Casimir inequalities for a spin-(½, 1, 1, ½, 1) Heisenberg branched chain with five sites and two pendant spins per cell

Each cell n ∈ ℤ has spins aₙ, bₙ, cₙ, dₙ and fₙ of lengths ½, 1, 1, ½ and 1 (ħ = 1), and

H = Σₙ [2 (aₙ·bₙ + aₙ·cₙ + cₙ·aₙ₊₁ + dₙ·fₙ) + cₙ·dₙ].

Bound the ground-state energy per cell, e, in exact rationals by adding angular momenta.

Bounds and percentage ranges are rounded outwards (lower ends down, upper ends up), but a fraction's decimal after ≈ is rounded to the nearest. The gap and percentages come from the printed bounds.

Averaged over n, let x = ⟨aₙ·bₙ⟩, y = ⟨aₙ·cₙ + cₙ·aₙ₊₁⟩/2, z = ⟨cₙ·dₙ⟩ and u = ⟨dₙ·fₙ⟩, so that e = 2x + 4y + z + 2u. A block here is two groups of spins, with one coupling inside each and one between them. The pairs in a group of total length A add up to [A(A + 1) − Σs(s + 1)]/2, and groups of lengths A ≥ B have a scalar product in [−B(A + 1), AB]. A block's lowest level, averaged over its images under the lattice's symmetries, is a linear inequality on the means, and a linear program combines these.

Single bonds give x ≥ −1, y ≥ −1, z ≥ −1 and u ≥ −1, so e ≥ −2 − 4 − 1 − 2 = −9.

Blocks of three spins:
- a₁·(b₁ + c₁) ≥ −½×(2 + 1), so x + y ≥ −3/2 (the last optimum had −2).
- a₂·(c₁ + c₂) ≥ −½×(2 + 1), so y ≥ −3/4 (was −1).
- d₁·(c₁ + f₁) ≥ −½×(2 + 1), so z + u ≥ −3/2 (was −2).
Then e = 2(x + y) + 2y + (z + u) + u ≥ −3 − 3/2 − 3/2 − 1 = −7. An optimal point is x = −3/4, y = −3/4, z = −1/2, u = −1.

Blocks of four spins:
- a₂·(c₁ + b₂ + c₂) ≥ −½×(3 + 1), so x + 2y ≥ −2 (was −9/4).
Then e = 2(x + 2y) + (z + u) + u ≥ −4 − 3/2 − 1 = −13/2 = −6.5. An optimal point is x = −1, y = −1/2, z = −1/2, u = −1. Such blocks of five or six gain nothing in x, y, z and u alone.

All two-group blocks of up to six among seven consecutive spins (ordered a₁, b₁, c₁, d₁, f₁, a₂, …), with 21 unknowns, stay at −13/2.

From above, take products of blocks in which two groups at full length are coupled to their least total spin. The projection theorem gives the moments, and a bond between blocks has their product. Periods of 1 and 2 cells were searched.
- Single spins, repeated every cell: point a₁, d₁ up and b₁, c₁, f₁ down. Then x = −1/2, y = −1/2, z = −1/2 and u = −1/2, so e ≤ −9/2 = −4.5.
- Pairs, repeated every cell: couple f₁ with d₁ to total spin ½, pointing down, so that ⟨d₁·f₁⟩ = −1, ⟨fᶻ₁⟩ = −2/3 and ⟨dᶻ₁⟩ = 1/6; point a₁ up and b₁, c₁ down. Then x = −1/2, y = −1/2, z = −1/6 and u = −1, so e ≤ −31/6 ≈ −5.1667.
- Up to five spins, repeated every cell: couple b₁ + c₁ (spin 2) with a₁ to total spin 3/2, pointing up, so that, for example, ⟨a₁·b₁⟩ = −3/4, ⟨bᶻ₁⟩ = 9/10 and ⟨aᶻ₁⟩ = −3/10; couple f₁ with d₁ to total spin ½, pointing up, so that ⟨d₁·f₁⟩ = −1, ⟨fᶻ₁⟩ = 2/3 and ⟨dᶻ₁⟩ = −1/6. Then x = −3/4, y = (−3/4 − 27/100)/2 = −51/100, z = −3/20 and u = −1, so e ≤ −569/100 = −5.69.

Numerically, locally translation-invariant density matrices on 9 spins certify e ≥ −6.280 (3 s for the best cluster tried), and a matrix-product state of bond dimension 32 certifies e ≤ −6.239 (0.9 s). The gap between the rational bounds −13/2 and −569/100 is 0.810, about 13% of |e| ≈ 6.239. By the numerical bounds, the rational lower bound's own error is 27 to 33% of that gap.

The matrix-product state has x = −0.6977, y = −0.6306, z = −0.4377 and u = −0.9421 (uncertified). Its excess over −13/2 is the sum of each inequality's slack times its multiplier:

inequality | slack | multiplier | product
x + 2y ≥ −2 | 0.0411 | 2 | 0.0822
z + u ≥ −3/2 | 0.1202 | 1 | 0.1202
u ≥ −1 | 0.0579 | 1 | 0.0579

These products, from the rounded means, add up to 0.2603.

With coupling J on the x, y and u bonds, e = Jx + 2Jy + z + Ju. The inequalities above give:

J | optimal x, y, z, u | e ≥
0 to 1 | −1, −1/2, −1, −1/2 | −1 − (5/2)J
1 to 4 | −1/2, −3/4, −1/2, −1 | −1/2 − 3J